A sum of squares for free fermions on a graph of five sites and five bonds

The c are fermion operators, and n = c†c. There are N particles. Enclose the lowest eigenvalue E₀ of
  (a) H = −(c†₁c₂ + c†₁c₃ + c†₂c₄ + c†₃c₄ + c†₄c₅ + h.c.); N = 3
  (b) H = −n₂ − n₃ − 3n₄ − (2c†₁c₂ + 2c†₁c₃ + c†₂c₄ + c†₃c₄ + 2c†₄c₅ + h.c.); N = 2

Bounds are rounded outwards (lower ones down, upper ones up). Unless stated otherwise, percentages come from the rounded numbers as printed.

(a) The aim is to write the energy as a constant plus squares A†A, whose means cannot be negative. H is unchanged by complex conjugation and the site permutation (2 3). Average the ground state over the group that these generate, and write ≃ between operators that then have equal means. Then H ≃ −4c†₁c₂ − 4c†₂c₄ − 2c†₄c₅. Take
  A₁ = 5c₁ − 5c₂ − 5c₃ + 5c₄ − 3c₅
    A₁†A₁ = 25n₁ + 25n₂ + 25n₃ + 25n₄ + 9n₅ − (25c†₁c₂ + 25c†₁c₃ − 25c†₁c₄ + 15c†₁c₅ − 25c†₂c₃ + 25c†₂c₄ − 15c†₂c₅ + 25c†₃c₄ − 15c†₃c₅ + 15c†₄c₅ + h.c.) ≃ 25n₁ + 50n₂ + 25n₄ + 9n₅ − 100c†₁c₂ + 50c†₁c₄ − 30c†₁c₅ + 50c†₂c₃ − 100c†₂c₄ + 60c†₂c₅ − 30c†₄c₅
  A₂ = 3c†₁ + c†₂ + 5c†₃ + 3c†₄ + c†₅
    A₂†A₂ = 45 − 9n₁ − n₂ − 25n₃ − 9n₄ − n₅ − (3c†₁c₂ + 15c†₁c₃ + 9c†₁c₄ + 3c†₁c₅ + 5c†₂c₃ + 3c†₂c₄ + c†₂c₅ + 15c†₃c₄ + 5c†₃c₅ + 3c†₄c₅ + h.c.) ≃ 45 − 9n₁ − 26n₂ − 9n₄ − n₅ − 36c†₁c₂ − 18c†₁c₄ − 6c†₁c₅ − 10c†₂c₃ − 36c†₂c₄ − 12c†₂c₅ − 6c†₄c₅
  A₃ = 2c†₁ − 2c†₄ − 3c†₅
    A₃†A₃ = 17 − 4n₁ − 4n₄ − 9n₅ + (4c†₁c₄ + 6c†₁c₅ − 6c†₄c₅ + h.c.) ≃ 17 − 4n₁ − 4n₄ − 9n₅ + 8c†₁c₄ + 12c†₁c₅ − 12c†₄c₅
  (Σn − 3) ≃ −3 + n₁ + 2n₂ + n₄ + n₅, whose mean is 0
Let W = A₁†A₁ + 5A₂†A₂ + 5A₃†A₃ + 40(Σn − 3), and compare it with the energy term by term:
operator | coefficient in W | in 72H
c†₁c₂ | −100 + 5·(−36) = −280 | −288
c†₂c₄ | −100 + 5·(−36) = −280 | −288
c†₄c₅ | −30 + 5·(−6) + 5·(−12) = −120 | −144
n₁ | 25 + 5·(−9) + 5·(−4) + 40 = 0 | 0
c†₁c₄ | 50 + 5·(−18) + 5·8 = 0 | 0
c†₁c₅ | −30 + 5·(−6) + 5·12 = 0 | 0
n₂ | 50 + 5·(−26) + 40·2 = 0 | 0
c†₂c₃ | 50 + 5·(−10) = 0 | 0
c†₂c₅ | 60 + 5·(−12) = 0 | 0
n₄ | 25 + 5·(−9) + 5·(−4) + 40 = 0 | 0
n₅ | 9 + 5·(−1) + 5·(−9) + 40 = −1 | 0
1 | 5·45 + 5·17 + 40·(−3) = 190 | 0
So 72H ≃ W − 190 + n₅ − 8c†₁c₂ − 8c†₂c₄ − 24c†₄c₅. As ⟨W⟩ ≥ 0 and products of n's have means in [0, 1] and the other terms in [−½, ½], E₀ ≥ (−190 − 4 − 4 − 12)/72 = −35/12 ≥ −2.9167.

For an upper bound, take the state (unnormalized; a ket lists its sites' occupations, and its own creation operators stand in the order of those sites):
  3|11100⟩ + 4|11010⟩ + 4|11001⟩ − 4|10110⟩ − 4|10101⟩ − 5|01110⟩ − 6|01101⟩ − 2|01011⟩ + 2|00111⟩ on sites 1, 2, 3, 4 and 5, with ⟨c†₁c₂⟩ = ⟨c†₁c₃⟩ = 22/71, ⟨c†₂c₄⟩ = ⟨c†₃c₄⟩ = 12/71, ⟨c†₄c₅⟩ = 31/71
This gives −4·(22/71) − 4·(12/71) − 2·(31/71) = −198/71 from the hopping. So ⟨H⟩ = −198/71 ≤ −2.7887.

Hence −2.9167 ≤ E₀ ≤ −2.7887, a gap of 4.6% of the energy that the trial state gains by hopping (2.789). Numerically (uncertified) E₀ ≈ −2.7979, so the lower bound has 93% of the slack. Of the unrounded lower bound's slack in the ground state, in shares rounded to add up, the squares in turn hold 9%, 1%, 17%, and the leftover terms 73%.

(b) Average as before. Then H ≃ −2n₂ − 3n₄ − 8c†₁c₂ − 4c†₂c₄ − 4c†₄c₅. Take
  A₁ = c₁ + 2c₂ − 4c₄ + 10c₅
    A₁†A₁ = n₁ + 4n₂ + 16n₄ + 100n₅ + (2c†₁c₂ − 4c†₁c₄ + 10c†₁c₅ − 8c†₂c₄ + 20c†₂c₅ − 40c†₄c₅ + h.c.) ≃ n₁ + 4n₂ + 16n₄ + 100n₅ + 4c†₁c₂ − 8c†₁c₄ + 20c†₁c₅ − 16c†₂c₄ + 40c†₂c₅ − 80c†₄c₅
  A₂ = 10c₁ − 11c₂ − c₃ + 2c₄
    A₂†A₂ = 100n₁ + 121n₂ + n₃ + 4n₄ − (110c†₁c₂ + 10c†₁c₃ − 20c†₁c₄ − 11c†₂c₃ + 22c†₂c₄ + 2c†₃c₄ + h.c.) ≃ 100n₁ + 122n₂ + 4n₄ − 240c†₁c₂ + 40c†₁c₄ + 22c†₂c₃ − 48c†₂c₄
  A₃ = c†₁ + c†₂ + c†₃ + 2c†₄ + c†₅
    A₃†A₃ = 8 − n₁ − n₂ − n₃ − 4n₄ − n₅ − (c†₁c₂ + c†₁c₃ + 2c†₁c₄ + c†₁c₅ + c†₂c₃ + 2c†₂c₄ + c†₂c₅ + 2c†₃c₄ + c†₃c₅ + 2c†₄c₅ + h.c.) ≃ 8 − n₁ − 2n₂ − 4n₄ − n₅ − 4c†₁c₂ − 4c†₁c₄ − 2c†₁c₅ − 2c†₂c₃ − 8c†₂c₄ − 4c†₂c₅ − 4c†₄c₅
  (Σn − 2) ≃ −2 + n₁ + 2n₂ + n₄ + n₅, whose mean is 0
Let W = A₁†A₁ + A₂†A₂ + 10A₃†A₃ − 89(Σn − 2):
operator | in W | in 36H
c†₁c₂ | 4 − 240 + 10·(−4) = −276 | −288
c†₂c₄ | −16 − 48 + 10·(−8) = −144 | −144
c†₄c₅ | −80 + 10·(−4) = −120 | −144
n₂ | 4 + 122 + 10·(−2) − 89·2 = −72 | −72
n₄ | 16 + 4 + 10·(−4) − 89 = −109 | −108
n₁ | 1 + 100 + 10·(−1) − 89 = 2 | 0
c†₁c₄ | −8 + 40 + 10·(−4) = −8 | 0
c†₁c₅ | 20 + 10·(−2) = 0 | 0
c†₂c₅ | 40 + 10·(−4) = 0 | 0
n₅ | 100 + 10·(−1) − 89 = 1 | 0
c†₂c₃ | 22 + 10·(−2) = 2 | 0
1 | 10·8 − 89·(−2) = 258 | 0
So 36H ≃ W − 258 − 2n₁ + n₄ − n₅ − 12c†₁c₂ + 8c†₁c₄ − 2c†₂c₃ − 24c†₄c₅. Thus E₀ ≥ (−258 − 2 − 1 − 6 − 4 − 1 − 12)/36 = −71/9 ≥ −7.8889.

For an upper bound, take the state:
  |11000⟩ + |10100⟩ + 6|10010⟩ + 3|10001⟩ + 5|01010⟩ + 3|01001⟩ + 5|00110⟩ + 3|00101⟩ + |00011⟩ on sites 1, 2, 3, 4 and 5, with ⟨c†₁c₂⟩ = ⟨c†₁c₃⟩ = 39/116, ⟨c†₂c₄⟩ = ⟨c†₃c₄⟩ = 9/116, ⟨c†₄c₅⟩ = 12/29, ⟨n₂⟩ = ⟨n₃⟩ = 35/116, ⟨n₄⟩ = 3/4
This gives −8·(39/116) − 4·(9/116) − 4·(12/29) = −135/29 from the hopping and −2·(35/116) − 3·(3/4) = −331/116 from the site terms. So ⟨H⟩ = −871/116 ≤ −7.5086.

Hence −7.8889 ≤ E₀ ≤ −7.5086, a gap of 8.2% of the energy that the trial state gains by hopping (4.655). Numerically E₀ ≈ −7.5290, so the lower bound has 95% of the slack. The squares hold 11%, under 1%, 3%, and the leftover terms 86%.